A Delsarte–Yudin test of an eigenspace embedding of a Hadamard graph of order 16 as a ground state of 1/r⁴ on S¹⁵

N = 64 classical particles lie on the unit sphere in ℝ¹⁶, and r is the chord between two. The energy E sums 1/r⁴ over all 2016 pairs, and E₀ is its minimum. The candidate is the vertices of a Hadamard graph of order 16, which is distance-regular with intersection array {16, 15, 8, 1; 1, 8, 15, 16}, projected on the eigenspace −4 of its adjacency matrix and normalized.

Bounds are rounded outwards (lower ones down, upper ones up). Unlike other decimals, differences from a bound (also as percentages) use its printed value.

A vertex has 16, 30, 16, 1 others at graph distances 1, 2, 3, 4. The eigenvalue equation for the inner products t_i at distance i reads 16t₁ = −4, 1 + 15t₂ = −4t₁, 8t₁ + 8t₃ = −4t₂, 15t₂ + t₄ = −4t₃, so they are −1/4, 0, 1/4, −1. Their squares sum to 4 over all vertices, which confirms the dimension 64/4 = 16.

With t = x·y = 1 − r²/2, a pair has f(t) = 1/(2 − 2t)². The zonal polynomials of S¹⁵ are P₁ = t, P₂ = (16t² − 1)/15, P₃ = (6t³ − t)/5, P₄ = (120t⁴ − 36t² + 1)/85, … Decimals are calculated from unrounded values, and then rounded.
t | partners n | f | P₂ | P₃ | P₄
−1 | 1 | 1/16 | 1 | −1 | 1
−1/4 | 16 | 4/25 | 0 | 1/32 | −5/544
0 | 30 | 1/4 | −1/15 | 0 | 1/85
1/4 | 16 | 4/9 | 0 | −1/32 | −5/544
So E/N = ½ Σ n f = 62041/7200. The candidate's structure factors S_k = 1 + Σ n P_k are S₁ = 0, S₂ = 0, S₃ = 0, S₄ = 35/17, so it's a 3-design. Any configuration's S_k are sums of squares, and for h = Σ c_k P_k,
2E/N = 64c₀ − h(1) + Σ n (f − h) + Σ_(k≥1) c_k S_k.
A bound needs h ≤ f and c₁, c₂, … ≥ 0.

Interpolating f at its own −1, −1/4, −1/4, 0, 0, 1/4, 1/4 gives Newton coefficients 1/16, 13/100, 21/125, 31/125, 41/125, 652/1125, 3248/3375, and h = 0.31346 + (4991/6750) P₁ + (746921/633600) P₂ + (11144/7425) P₃ + (2839/2025) P₄ + (12784/12375) P₅ + (65569/148500) P₆. It proves E₀/N ≥ 6.726, and misses the candidate by (c₄S₄ + c₆S₆)/2 ≈ 1.89.

In an ideal 3-design, the 63 partners would have Σt = −1, Σt² = 3, Σt³ = −1. Gauss quadrature puts them at the roots of 47t² + 15t − 2, that is at −0.4204, 0.1012, with weights 14.14, 48.86. Let h touch f nearby. The divided differences of f at −3/7, −3/7, 1/10, 1/10 are
order 0: 49/400, 49/400, 25/81, 25/81
order 1: 343/2000, 1141/3240, 500/729
order 2: 5537/16200, 1841/2916
order 3: 7987/14580
Newton's products expand as
t + 3/7 = 3/7 + P₁
(t + 3/7)² = 193/784 + (6/7) P₁ + (15/16) P₂
(t + 3/7)²(t − 1/10) = 227/7840 + (389/1470) P₁ + (159/224) P₂ + (5/6) P₃
So h = 0.296 + 0.60943 P₁ + (55153/77760) P₂ + (7987/17496) P₃. The slack f − h = (49/14580)(t + 3/7)²(t − 1/10)²(208 − 163t)/(1 − t)² is nonnegative on [−1, 1). Hence E₀/N ≥ (64c₀ − h(1))/2 ≈ (64 × 0.296 − 22369/10800)/2, and
8.436 ≤ E₀/N ≤ 8.617.

These bounds differ by 0.181, which is 13% of the 1.41 saved over random positions. Of the slack, 34.1% comes from t = −1, 9.3% from t = −1/4, 10.7% from t = 0 and 45.9% from t = 1/4. The candidate is not a ground state: numerical descent reaches a verified E/N ≤ 8.476, which is below the candidate's E/N by 0.141, or 78% of the gap. So 8.436 ≤ E₀/N ≤ 8.476.

Lower degrees give 7.63 (degree 1, contacts at −0.016) and 8.10 (degree 2, contacts at −1, 0.032).